Diffusion coefficient of a generalized exclusion process with up to 3 particles a site

Each site of an infinite chain holds 0 to 3 particles. Strings of adjacent sites change at these rates:
10 ⇌ 01: 4 both ways
11 ⇌ 02: 1/2 forward, 1 back
12 ⇌ 03: 12 forward, 3 back
20 ⇌ 11: 1 forward, 1/2 back
21 ⇌ 12: 4 both ways
22 ⇌ 13: 24 forward, 3 back
30 ⇌ 21: 3 forward, 12 back
31 ⇌ 22: 3 forward, 24 back
32 ⇌ 23: 1 both ways
In equilibrium the sites are independent, and 0, 1, 2, 3 have probabilities 54/79, 18/79, 3/79, 4/79. Particles are conserved, so there is no gap: if nothing else is conserved, hydrodynamics predicts that a wave of small wave number k relaxes at the rate Dk². Bound the Green–Kubo coefficient D.

Bounds are rounded outwards (lower ones down, upper ones up). Percentages come from the printed bounds, and the one after “at least” is rounded down.

The density is 36/79, and the particle number's variance per site is χ = 3918/6241. By the Varadhan–Spohn formula, Dχ is the infimum of ΣPc(d + δG)². The sum is over the forward moves, of probability P, rate c and particle displacement d, and δG is the change in any weighted count G of local patterns. G = 0 gives Dχ ≤ (972/6241)(4) + (324/6241)(1/2) + (54/6241)(12) + (162/6241) + (54/6241)(4) + (9/6241)(24) + (216/6241)(3) + (72/6241)(3) + (12/6241) = 6168/6241, so D ≤ 1028/653.

Upper bounds. Let N count a pattern, with * for any site. Scaling one count optimally removes b²/A, where b = ΣPc·d·δG and A = ΣPc·δG². For G = N(13) − N(31), the flux Pc splits by (d, δG) as (1, −2): 0.00018855, (1, −1): 0.052217, (1, 0): 0.81305, (1, 1): 0.12125, (1, 2): 0.0015971. The distinct gains from a pattern of up to 2 sites that contains no 0, alone or less its mirror image:
G | b | A | D ≤
N(12) | −0.03395 | 0.2073 | 1.566
N(13) | 0.03592 | 0.1079 | 1.556
N(23) | −0.005695 | 0.01871 | 1.572
N(12) − N(21) | −0.06791 | 0.3349 | 1.553
N(13) − N(31) | 0.07185 | 0.1806 | 1.529
N(23) − N(32) | −0.01139 | 0.04043 | 1.570
Together, N(13) − N(31) and N(12) − N(21) have A = [[7034688/38950081,−1187136/38950081], [−1187136/38950081,13043592/38950081]] and b = (0.07185, −0.06791). The weights −A⁻¹b = (−0.369, 0.169) remove b·A⁻¹b, and give D ≤ 1.514.

Lower bounds. Take other reversible rates a, of either sign, on the same moves, such that forward minus backward rates in a window equal h(window less its last site) − h(window less its first). Then ΣPa·δG = 0 for every G, and Cauchy–Schwarz gives Dχ ≥ (ΣPad)²/Σ(Pa²/c).
With each rule padded to 2 sites, take a = 8 for 10→01, 1 for 11→02, 24 for 12→03, 2 for 20→11, 18 for 21→12, −16 for 22→13, 6 for 30→21, −2 for 31→22, 4 for 32→23. Then h = 8[1] + 2[2] + 6[3], where brackets test a pattern. So Dχ ≥ (1.882)²/(4.293), and D ≥ 1.314.

Optimizing over all patterns, or all such rates, within a window:
sites | independent choices of a | D ≥ | D ≤ | seconds
2 | 3 | 1.315 | 1.514 | 0.01
3 | 3 | 1.315 | 1.503 | 0.2
4 | 24 | 1.476 | 1.500 | 1
5 | 78 | 1.480 | – | 2

So 1.480 ≤ D ≤ 1.500, a width of 1.3% of the upper bound. The uncorrelated estimate G = 0 is too high by at least 4.9%. With the same rates at other densities (a on 4 sites, G on 3):
density | bound from G = 0 | D ≥ | D ≤
1524/40855 | 3.689 | 3.686 | 3.687
192/1633 | 2.943 | 2.925 | 2.929
16/9 | 1.050 | 0.8357 | 0.9134
348/125 | 1.144 | 1.058 | 1.066